Lehmann's bounds on four ¹A₁′ levels of two electrons on five charges 5/4 (trigonal bipyramid, R = 1.5 bohr)

Two electrons move in the continuum around fixed point charges: X(1) and X(2) are the poles of a trigonal bipyramid with every edge R, and X(3), X(4) and X(5) go round its equator, where R = 1.5. In atomic units Ĥ = h₁ + h₂ + 1/r₁₂, with h = −∇²/2 − (5/4)/r_X(1) − (5/4)/r_X(2) − (5/4)/r_X(3) − (5/4)/r_X(4) − (5/4)/r_X(5). Energies omit the Coulomb energy among the centres, 9·(25/16)/1.5 + (25/16)/2.449 ≈ 10.013. The point group is D3h, with X(1) at (0, 0, 1.22) and X(3) at (0.87, 0, 0) and the others placed by symmetry. In the sector ¹A₁′ (totally symmetric), the levels are E₀ ≤ E₁ ≤ …, with each multiplet counted once. Enclose the lowest few together.

Energy bounds are rounded outwards (lower ones and ρ down, upper ones up), and certified gaps are rounded up. Heights above E₀ and their percentages come from the printed bounds.

The states of h below −0.93 are counted by the eigenvalues above 1 of its Birman–Schwinger kernel. Expanding that in 1425 Sturmians, with a bound on the rest, shows that eigenvalue number 30 is at most 0.955, so there are only 29: 6×a₁′ + 4×a₂″ + 6×e′ + 3×e″ + a₂′. Gaussian orbitals |i⟩ approximate those, and 2×a₁′ + e″ + e′ more allow for correlation. Bounds on their residuals prove h ≥ Σ eᵢ|i⟩⟨i| − 0.93(1 − P), where P projects on all 35. These are the main ones used below, with their radius about the centre of charge, their mean inverse distance from each kind of centre (which shows where they sit) and their e:

orbital | √⟨r²⟩ | ⟨1/r_X(1)⟩ | ⟨1/r_X(3)⟩ | e
1a₁′ | 1.04 | 0.82 | 1.02 | −4.707
1a₂″ | 1.43 | 1.05 | 0.69 | −3.491
1e′ | 1.36 | 0.63 | 0.96 | −3.282
2a₁′ | 1.73 | 0.94 | 0.67 | −2.575
3a₁′ | 2.2 | 0.52 | 0.57 | −2.151
4a₁′ | 3.6 | 0.41 | 0.36 | −1.323
5a₁′ | 3.7 | 0.34 | 0.37 | −1.224

Without repulsion a configuration has its bare energy, the sum of its e. A state with an electron outside P is only known to lie above −4.707 − 0.93 = −5.637, a ceiling on every bound from these orbitals. Bazley's projection restores part of the repulsion: by Cauchy–Schwarz, 1/r₁₂ is at least the operator that is (Q r₁₂ Q)⁻¹ on a set Q of configurations and 0 elsewhere, so that replacement lowers every level.

Alone in Q, a configuration is lifted by 1/⟨r₁₂⟩, which is less than its true ⟨1/r₁₂⟩, while the others stay at their bare energies. The lowest few are:

sector | configuration | bare | ⟨r₁₂⟩ | bare + 1/⟨r₁₂⟩ | ⟨1/r₁₂⟩
¹A₁′ | (1a₁′)² | −4.707 − 4.707 = −9.414 | 1.351 | −8.67 | 0.945
¹A₁′ | 1a₁′ 2a₁′ | −4.707 − 2.575 = −7.282 | 1.834 | −6.74 | 0.745
¹A₁′ | (1a₂″)² | −3.491 − 3.491 = −6.982 | 1.821 | −6.43 | 0.784
¹A₁′ | 1a₁′ 3a₁′ | −4.707 − 2.151 = −6.858 | 2.223 | −6.41 | 0.612
¹A₁′ | (1e′)² | −3.282 − 3.282 = −6.564 | 1.668 | −5.96 | 0.866
¹A₁′ | 1a₁′ 4a₁′ | −4.707 − 1.323 = −6.030 | 3.493 | −5.74 | 0.380
¹A₁′ | 1a₁′ 5a₁′ | −4.707 − 1.224 = −5.931 | 3.588 | −5.65 | 0.369

That projection supplies a ρ ≤ Eₙ. Take the lowest n Ritz functions ψ of K correlated Gaussians, with upper bounds λ and residuals r = (Ĥ − λ)ψ. If their matrix of (Ĥ − x)(Ĥ − ρ) has k negative eigenvalues, then at least k levels lie between x and ρ, so Eₙ₋ₖ > x. That is Lehmann's bound. Even with half its kinetic energy, h is certified to stay above −5.6. So with T the electrons' kinetic energy and any s > 0, Ĥ + c ≥ (T + s)/2 for c = 11.2 + s/2. Dividing the product by Ĥ + c gives a weighted bound, in which (ρ + c)μ takes the place of ‖r‖² when x is near λ, for a certified μ ≥ 2⟨r|(T + s)⁻¹|r⟩. For comparison, "one by one" estimates the gap from applying that to single functions from the top down, each taking as its ρ the better of the result for the level above and Bazley's bound on it.

¹A₁′ has 8·9/2 (a₁′⊗a₁′) + 4·5/2 (a₂″⊗a₂″) + 7·8/2 (e′⊗e′) + 4·5/2 (e″⊗e″) + 1·2/2 (a₂′⊗a₂′) = 85 configurations. With Q made from the lowest orbitals:

orbitals | size of Q | E₀ ≥ | E₁ ≥ | E₂ ≥ | E₃ ≥ | E₄ ≥
1 | 1 | −8.674 | −7.282 | −6.982 | −6.858 | −6.564
2 | 2 | −8.661 | −7.282 | −6.858 | −6.564 | −6.416
4 | 3 | −8.636 | −7.282 | −6.858 | −6.416 | −6.030
5 | 5 | −8.627 | −6.858 | −6.740 | −6.305 | −6.030
8 | 9 | −8.611 | −6.738 | −6.396 | −6.290 | −6.030
13 | 16 | −8.604 | −6.734 | −6.387 | −6.279 | −6.030
18 | 32 | −8.599 | −6.721 | −6.374 | −6.267 | −5.873
29 | 59 | −8.596 | −6.719 | −6.370 | −6.262 | −5.850
31 | 74 | −8.582 | −6.707 | −6.352 | −6.251 | −5.843
35 | 85 | −8.579 | −6.706 | −6.352 | −6.245 | −5.826

Take n = 4, ρ = −5.826, s = 2 and c = 12.2. In brackets is each Ritz value's gap to its weighted lower bound, with both rounded outwards:

K | λ₀ | λ₁ | λ₂ | λ₃ | seconds
4 | −8.357 (1.838) | −6.460 (2.579) | −6.176 (2.527) | −5.971 (2.539) | 0.7
8 | −8.493 (0.276) | −6.600 (1.891) | −6.256 (1.237) | −6.084 (1.290) | 1.7
16 | −8.524 (0.076) | −6.659 (0.699) | −6.297 (0.659) | −6.144 (0.758) | 4.4
32 | −8.535 (0.019) | −6.673 (0.076) | −6.321 (0.131) | −6.173 (0.207) | 13
64 | −8.5381 (0.0035) | −6.676 (0.018) | −6.325 (0.025) | −6.178 (0.043) | 42
128 | −8.53859 (0.00053) | −6.6775 (0.0023) | −6.3264 (0.0037) | −6.1790 (0.0066) | 160

At K = 128, the certified gaps compare with the estimates from the matrix's diagonal alone:

level | ‖r‖²/(ρ − λ) | unweighted gap | μ(ρ + c)/(ρ − λ) | weighted gap | one by one
E₀ | 0.224/2.71259 ≈ 0.083 | 0.084 | 0.000220·6.374/2.71259 ≈ 0.00052 | 0.00053 | 0.00065
E₁ | 0.219/0.8515 ≈ 0.26 | 0.27 | 0.000293·6.374/0.8515 ≈ 0.0022 | 0.0023 | 0.0051
E₂ | 0.147/0.5004 ≈ 0.29 | 0.36 | 0.000285·6.374/0.5004 ≈ 0.0036 | 0.0037 | 0.012
E₃ | 0.179/0.3530 ≈ 0.51 | 0.44 | 0.000359·6.374/0.3530 ≈ 0.0065 | 0.0066 | 0.0065

level | leading configurations (uncertified) | best enclosure | height above E₀
E₀ | (1a₁′)² 97% | [−8.53912, −8.53859] | —
E₁ | 1a₁′ 2a₁′ 79%, (1a₂″)² 16% | [−6.6798, −6.6775] | [1.85879, 1.86162] (±0.076%)
E₂ | 1a₁′ 3a₁′ 81%, (1a₂″)² 7% | [−6.3301, −6.3264] | [2.20849, 2.21272] (±0.096%)
E₃ | (1a₂″)² 70%, 1a₁′ 2a₁′ 11% | [−6.1856, −6.1790] | [2.35299, 2.36012] (±0.15%)